Two-electron density-matrix bounds for 1-azabutadiene (H₂CCHCHNH), (10e, 10o)

The model geometry is planar Cs, with these bond lengths in Å: C1–C2 1.33; C2–C3 1.46; C3–N 1.26; C1–H1 1.08; C1–H2 1.08; C2–H3 1.08; C3–H4 1.09; N–H5 1.02. Angles: C3–C2–C1 123°, N–C3–C2 128°, H3–C2–C1 121°, H1–C1–C2 122°, H2–C1–C2 121°, H4–C3–C2 116°, H5–N–C3 114°. Dihedrals: N–C3–C2–C1 180°, C3–C2–C1–H1 180°, H5–N–C3–C2 0°. H is the Coulomb Hamiltonian of 10 electrons in the 10 natural orbitals of a ¹A′ CASSCF/cc-pVDZ solution, with 10 inner orbitals (10 a′) kept full. This finite model is defined by its integrals in double precision, and its lower bounds say nothing about the continuum.

Orbitals (Cs labels; main atomic weights):
1 (a′): σ(C1–C2); C1 2s 43%, C2 2p 30%
2 (a′): σ(C1–H1, C1–H2); C1 2p 54%, H1 1s 23%
3 (a′): σ(C–C, C–H); C1 2p 47%, H2 1s 17%, H1 1s 14%
4 (a″): π(C–C, C–N); C2 2p 39%, C1 2p 27%, C3 2p 23%
5 (a″): π(C1–C2, C3–N); C1/C3 2p 44%, N 2p 44%
6 (a″): π*(C1–C2, C3–N); N 2p 34%, C3 2p 29%, C1 2p 27%
7 (a″): π*(C–C, C–N); C2 2p 38%, C3 2p 25%, C1 2p 24%
8 (a′): σ*(C1–H1, C1–H2); C1 2s 41%, H1 1s 25%, H2 1s 23%
9 (a′): σ*(C1–H1, C1–H2); C1 2p 39%, H2 1s 28%
10 (a′): σ*(C1–C2); C1 2p 37%, C2 2p 22%, C2 2s 22%

The determinant Φ with occupations |2222200000⟩ lies at −170.9333 hartree. E is H's lowest singlet eigenvalue, in millihartree (mEh) from there, and −E will be called the correlation energy. How closely does each positivity condition bound E, and what does it forbid?

Energy bounds are rounded outwards (lower ones down, upper ones up). The gaps and percentages that follow come from the printed numbers, and are rounded down where marked ≥.

⟨H⟩ is linear in the one- and two-electron density matrices (the moments), so its minimum under conditions that every state obeys is a lower bound, here certified in interval arithmetic. The minimizing moments are called the optimum. With annihilators a, occupations n = a†a and their total N, ⟨B†B⟩ ≥ 0 for any linear combination B of monomials aa (D), a†a† (Q) or a†a (G). For aaa (T1) or a†aa (T2), the three-electron terms cancel in ⟨B†B + BB†⟩ ≥ 0. The moments are spin-invariant, and obey the sum rules ⟨X(N − 10)⟩ = ⟨XS_z⟩ = 0 for X = 1 or a†a. So the 10 electrons form 15 singlet and 30 triplet pairs, as do the 10 holes. The 1,358 distinct moments fill blocks of these sizes.
operators | A′ | A″
D, Q, spin 0 | 31 | 24
D, Q, spin 1 | 21 | 24
G, spin 0 | 52 | 48
G, spin 1 | 52 | 48
T1, spin 1/2 | 166 | 164
T1, spin 3/2 | 56 | 64
T2, spin 1/2 | 504 | 496
T2, spin 3/2 | 222 | 228

H couples Φ by V = 102 mEh to a function with occupations |2222020000⟩ that lies Δ = 614 above it, so those two alone reach about Δ/2 − √(V² + Δ²/4) = −17. Full CI (9,772 ¹A′ functions) gives a state Ψ with the leading weights |2222200000⟩ 0.897, |2222020000⟩ 0.026, |2221111000⟩ 0.023, |2220220000⟩ 0.0055, |2220202000⟩ 0.0049, |2112200110⟩ 0.0042 and occupations 1.984, 1.979, 1.979, 1.941, 1.903, 0.102, 0.054, 0.021, 0.018, 0.017. Ψ proves E ≤ −130.544 and is numerically exact, so a lower bound's gap to that is its own slack. Among cheaper upper bounds, CISD (183 functions) gives −120.7, CISDT (1,035 functions) gives −121.4 and CISDTQ (3,333 functions) gives −130.20.

In the ladder, Pauli caps each spin orbital at one electron. An eigenvalue is the least value of a condition's mean square over B with coefficients of norm 1, and the last column has those below −10⁻⁵ of the next two conditions, at each optimum.
conditions | E ≥ | gap | gap over −E | seconds | eigenvalues
D | −5738 | 5607.456 | 4295% | 1.9 | Q −3.9, G −20
D+Pauli | −4521 | 4390.456 | 3363% | 1.7 | Q −1.0, G −6.5
DQ | −1419 | 1288.456 | 987% | 2.0 | G −3.3, T1 −0.50
DG | −152.4 | 21.856 | 17% | 2.9 | Q −0.038, T1 −0.036
DQG | −148.25 | 17.706 | 14% | 3.0 | T1 −0.0081, T2 −0.012
DQG+T1 | −135.41 | 4.866 | 3.7% | 8.1 | T2 −0.0033
DQG+T2 | −130.923 | 0.379 | 0.29% | 84 | T1 −0.00001
DQG+T1+T2 | −130.922 | 0.378 | 0.29% | 84 | –

D alone lets orbital 1 [σ(C1–C2)] hold 3.51 electrons, and Pauli closes 22% of the D gap.

The D+Pauli optimum violates Q, for example on orbitals 1 [σ(C1–C2)] and 3 [σ(C–C, C–H)]. Take B₁ = a†₃↑a†₃↓ and B₂ = a†₁↑a†₁↓.
rounded mean of | Ψ | D+Pauli
B₁†B₁ = (1−n₃↑)(1−n₃↓) = 1 − n₃↑ − n₃↓ + n₃↑n₃↓ | 0.004 | 0.328
B₂†B₂ = (1−n₁↑)(1−n₁↓) = 1 − n₁↑ − n₁↓ + n₁↑n₁↓ | 0.002 | 0.282
B₁†B₂ = a₃↓a₃↑a†₁↑a†₁↓ = a†₁↑a†₁↓a₃↓a₃↑ | 0.002 | −1.267
In the last column the cross term's size exceeds the Cauchy–Schwarz limit √(0.328×0.282) = 0.304. For B = B₁ + B₂, ⟨B†B⟩ = 0.328 + 0.282 − 2×1.267 = −1.924, against 0.010 in Ψ. In all, Q closes 71% of the D+Pauli gap. Imposing this 2×2 block alone gives E ≥ −4343, or 5.7% of the gain from Q. All of Q on these 2 orbitals gives E ≥ −4185, or 11% of that gain.

The DQ optimum violates G, for example on orbitals 2 [σ(C1–H1, C1–H2)], 9 [σ*(C1–H1, C1–H2)] and 10 [σ*(C1–C2)]. Take B₁ = a†₉↑a₁₀↓ and B₂ = a†₂↑a₁₀↓.
rounded mean of | Ψ | DQ
B₁†B₁ = (1−n₉↑)n₁₀↓ = n₁₀↓ − n₉↑n₁₀↓ | 0.008 | 0.038
B₂†B₂ = (1−n₂↑)n₁₀↓ = n₁₀↓ − n₂↑n₁₀↓ | 0.001 | −0.044
B₁†B₂ = −n₁₀↓a†₂↑a₉↑ | 0.000 | −0.385
The last column's −0.044 for B₂ is already impossible, and the cross term makes it worse. For B = B₁ + B₂, ⟨B†B⟩ = 0.038 − 0.044 − 2×0.385 = −0.776, against 0.009 in Ψ. In all, G closes 99% of the DQ gap. Imposing this 2×2 block alone gains next to nothing. All of G on these 3 orbitals gives E ≥ −1416, or 0.2% of the gain from G.

The DG optimum violates Q, for example on orbitals 2 [σ(C1–H1, C1–H2)], 5 [π(C1–C2, C3–N)] and 6 [π*(C1–C2, C3–N)]. Take B₁ = a†₆↑a†₆↓, B₂ = a†₅↑a†₅↓ and B₃ = a†₂↑a†₂↓.
rounded mean of | Ψ | DG
B₁†B₁ = (1−n₆↑)(1−n₆↓) = 1 − n₆↑ − n₆↓ + n₆↑n₆↓ | 0.933 | 0.930
B₂†B₂ = (1−n₅↑)(1−n₅↓) = 1 − n₅↑ − n₅↓ + n₅↑n₅↓ | 0.033 | 0.043
B₃†B₃ = (1−n₂↑)(1−n₂↓) = 1 − n₂↑ − n₂↓ + n₂↑n₂↓ | 0.006 | 0.006
B₁†B₂ = a₆↓a₆↑a†₅↑a†₅↓ = a†₅↑a†₅↓a₆↓a₆↑ | −0.160 | −0.188
B₁†B₃ = a₆↓a₆↑a†₂↑a†₂↓ = a†₂↑a†₂↓a₆↓a₆↑ | −0.003 | −0.025
B₂†B₃ = a₅↓a₅↑a†₂↑a†₂↓ = a†₂↑a†₂↓a₅↓a₅↑ | 0.001 | −0.013
For B = B₁ + 4B₂ + 4B₃, the last column gives ⟨B†B⟩ = 0.930 + 16×0.043 + 16×0.006 − 8×0.188 − 8×0.025 − 32×0.013 = −0.406, against 0.285 in Ψ. In all, Q closes 19% of the DG gap. Imposing this 3×3 block alone gains next to nothing. All of Q on these 3 orbitals gains next to nothing.

The DQG optimum violates T1, for example on orbitals 2 [σ(C1–H1, C1–H2)] and 8, 9 [σ*(C1–H1, C1–H2)]. Take B₁ = a₉↑a₈↓a₈↑ and B₂ = a₉↑a₂↓a₂↑ (braces are anticommutators).
rounded mean of | Ψ | DQG
{B₁†, B₁} = n₈↑n₈↓n₉↑ + (1−n₈↑)(1−n₈↓)(1−n₉↑) = 1 − n₈↑ − n₈↓ − n₉↑ + n₈↑n₈↓ + n₈↑n₉↑ + n₈↓n₉↑ | 0.9775 | 0.9810
{B₂†, B₂} = n₂↑n₂↓n₉↑ + (1−n₂↑)(1−n₂↓)(1−n₉↑) | 0.0024 | 0.0011
{B₁†, B₂} = [n₉↑ + (1−n₉↑)]a†₈↑a†₈↓a₂↓a₂↑ = a†₈↑a†₈↓a₂↓a₂↑ | −0.0402 | −0.0547
In the last column the cross term's size exceeds the Cauchy–Schwarz limit √(0.9810×0.0011) = 0.0328. For B = B₁ + 12B₂, ⟨B†B + BB†⟩ = 0.9810 + 144×0.0011 − 24×0.0547 = −0.1734, against 0.3583 in Ψ. In all, T1 closes 73% of the DQG gap. Imposing this 2×2 block alone gives E ≥ −148.13, or 0.9% of the gain from T1. All of T1 on these 3 orbitals gives E ≥ −148.04, or 1.6% of that gain.

The DQG optimum violates T2, for example on orbitals 4 [π(C–C, C–N)], 5 [π(C1–C2, C3–N)], 6 [π*(C1–C2, C3–N)] and 7 [π*(C–C, C–N)]. Take B₁ = a†₇↓a₆↑a₄↑, B₂ = a†₇↓a₆↑a₅↑ and B₃ = a†₇↓a₇↑a₅↑.
rounded mean of | Ψ | DQG
{B₁†, B₁} = n₄↑n₆↑(1−n₇↓) + (1−n₄↑)(1−n₆↑)n₇↓ = n₇↓ + n₄↑n₆↑ − n₄↑n₇↓ − n₆↑n₇↓ | 0.0347 | 0.0451
{B₂†, B₂} = n₅↑n₆↑(1−n₇↓) + (1−n₅↑)(1−n₆↑)n₇↓ | 0.0121 | 0.0094
{B₃†, B₃} = n₅↑n₇↑(1−n₇↓) + (1−n₅↑)(1−n₇↑)n₇↓ | 0.0130 | 0.0056
{B₁†, B₂} = [n₆↑(1−n₇↓) − (1−n₆↑)n₇↓]a†₄↑a₅↑ = (n₆↑ − n₇↓)a†₄↑a₅↑ | −0.0056 | −0.0030
{B₁†, B₃} = [(1−n₇↓) + n₇↓]a†₄↑a†₆↑a₇↑a₅↑ = a†₄↑a†₆↑a₇↑a₅↑ | −0.0160 | −0.0157
{B₂†, B₃} = [n₅↑(1−n₇↓) − (1−n₅↑)n₇↓]a†₆↑a₇↑ = (n₅↑ − n₇↓)a†₆↑a₇↑ | −0.0033 | −0.0045
For B = B₁ + B₂ + 2B₃, the last column gives ⟨B†B + BB†⟩ = 0.0451 + 0.0094 + 4×0.0056 − 2×0.0030 − 4×0.0157 − 4×0.0045 = −0.0099, against 0.0104 in Ψ. In all, T2 closes 98% of the DQG gap. Imposing this 3×3 block alone gives E ≥ −148.18, or 0.4% of the gain from T2. All of T2 on these 4 orbitals gives E ≥ −147.15, or 6.3% of that gain.

The DQG+T1 optimum violates T2, for example on orbitals 4 [π(C–C, C–N)], 5 [π(C1–C2, C3–N)] and 6 [π*(C1–C2, C3–N)]. Take B₁ = a†₅↓a₆↑a₄↑, B₂ = a†₅↓a₆↑a₅↑, B₃ = a†₄↓a₆↑a₅↑ and B₄ = a†₄↓a₆↑a₄↑.
rounded mean of | Ψ | DQG+T1
{B₁†, B₁} = n₄↑(1−n₅↓)n₆↑ + (1−n₄↑)n₅↓(1−n₆↑) = n₅↓ − n₄↑n₅↓ + n₄↑n₆↑ − n₅↓n₆↑ | 0.03602 | 0.03723
{B₂†, B₂} = n₅↑(1−n₅↓)n₆↑ + (1−n₅↑)n₅↓(1−n₆↑) | 0.01674 | 0.01768
{B₃†, B₃} = (1−n₄↓)n₅↑n₆↑ + n₄↓(1−n₅↑)(1−n₆↑) | 0.01242 | 0.01136
{B₄†, B₄} = n₄↑(1−n₄↓)n₆↑ + (1−n₄↑)n₄↓(1−n₆↑) | 0.01228 | 0.01069
{B₁†, B₂} = [(1−n₅↓)n₆↑ − n₅↓(1−n₆↑)]a†₄↑a₅↑ = −(n₅↓ − n₆↑)a†₄↑a₅↑ | −0.01047 | −0.00997
{B₁†, B₃} = −[n₆↑ + (1−n₆↑)]a†₄↑a†₄↓a₅↓a₅↑ = −a†₄↑a†₄↓a₅↓a₅↑ | −0.01523 | −0.01524
{B₁†, B₄} = −[n₄↑n₆↑ − (1−n₄↑)(1−n₆↑)]a†₄↓a₅↓ = (1 − n₄↑ − n₆↑)a†₄↓a₅↓ | 0.00734 | 0.00613
{B₂†, B₃} = −[n₅↑n₆↑ − (1−n₅↑)(1−n₆↑)]a†₄↓a₅↓ = (1 − n₅↑ − n₆↑)a†₄↓a₅↓ | −0.00220 | −0.00268
{B₂†, B₄} = [n₆↑ + (1−n₆↑)]a†₄↓a†₅↑a₅↓a₄↑ = a†₄↓a†₅↑a₅↓a₄↑ | −0.01190 | −0.01133
{B₃†, B₄} = [(1−n₄↓)n₆↑ − n₄↓(1−n₆↑)]a†₅↑a₄↑ = −(n₄↓ − n₆↑)a†₅↑a₄↑ | −0.00092 | −0.00116
For B = B₁ + 2B₂ + 2B₃ + 2B₄, the last column gives ⟨B†B + BB†⟩ = 0.03723 + 4×0.01768 + 4×0.01136 + 4×0.01069 − 4×0.00997 − 4×0.01524 + 4×0.00613 − 8×0.00268 − 8×0.01133 − 8×0.00116 = −0.00153, against 0.00818 in Ψ. In all, T2 closes 92% of the DQG+T1 gap. Imposing this 4×4 block alone gains next to nothing. All of T2 on these 3 orbitals gives E ≥ −135.37, or 0.9% of the gain from T2.

The optima's moments, here and above, are uncertified. In this selection, n with no arrow counts both spins, and S is an orbital's spin.
rounded mean of | Ψ | DQG+T1+T2 | DQG+T1 | DQG | DQ
n₁ | 1.984 | 1.984 | 1.983 | 1.978 | 1.212
n₂ | 1.979 | 1.979 | 1.976 | 1.976 | 1.233
n₃ | 1.979 | 1.979 | 1.977 | 1.976 | 1.221
n₄ | 1.941 | 1.941 | 1.940 | 1.936 | 1.125
n₅ | 1.903 | 1.903 | 1.900 | 1.891 | 1.066
n₆ | 0.102 | 0.103 | 0.108 | 0.114 | 0.942
n₇ | 0.054 | 0.054 | 0.055 | 0.061 | 0.869
n₈ | 0.021 | 0.022 | 0.024 | 0.025 | 0.770
n₉ | 0.018 | 0.019 | 0.019 | 0.023 | 0.766
n₁₀ | 0.017 | 0.018 | 0.018 | 0.021 | 0.795
a†₆↑a†₆↓a₅↓a₅↑ | −0.160 | −0.160 | −0.164 | −0.182 | −0.159
a†₆↑a†₆↓a₄↓a₄↑ | −0.074 | −0.074 | −0.072 | −0.077 | 0.027
a†₇↑a†₇↓a₄↓a₄↑ | −0.073 | −0.073 | −0.078 | −0.105 | −0.046
S₆·S₇ | −0.019 | −0.019 | −0.018 | −0.014 | 0.189
S₄·S₅ | −0.018 | −0.018 | −0.017 | −0.012 | 0.158

So −130.922 ≤ E ≤ −130.544. CISD provably holds at least 120.7/148.25 ≥ 81.4% of the correlation energy by DQG, and 120.7/130.922 ≥ 92.1% by DQG+T1+T2.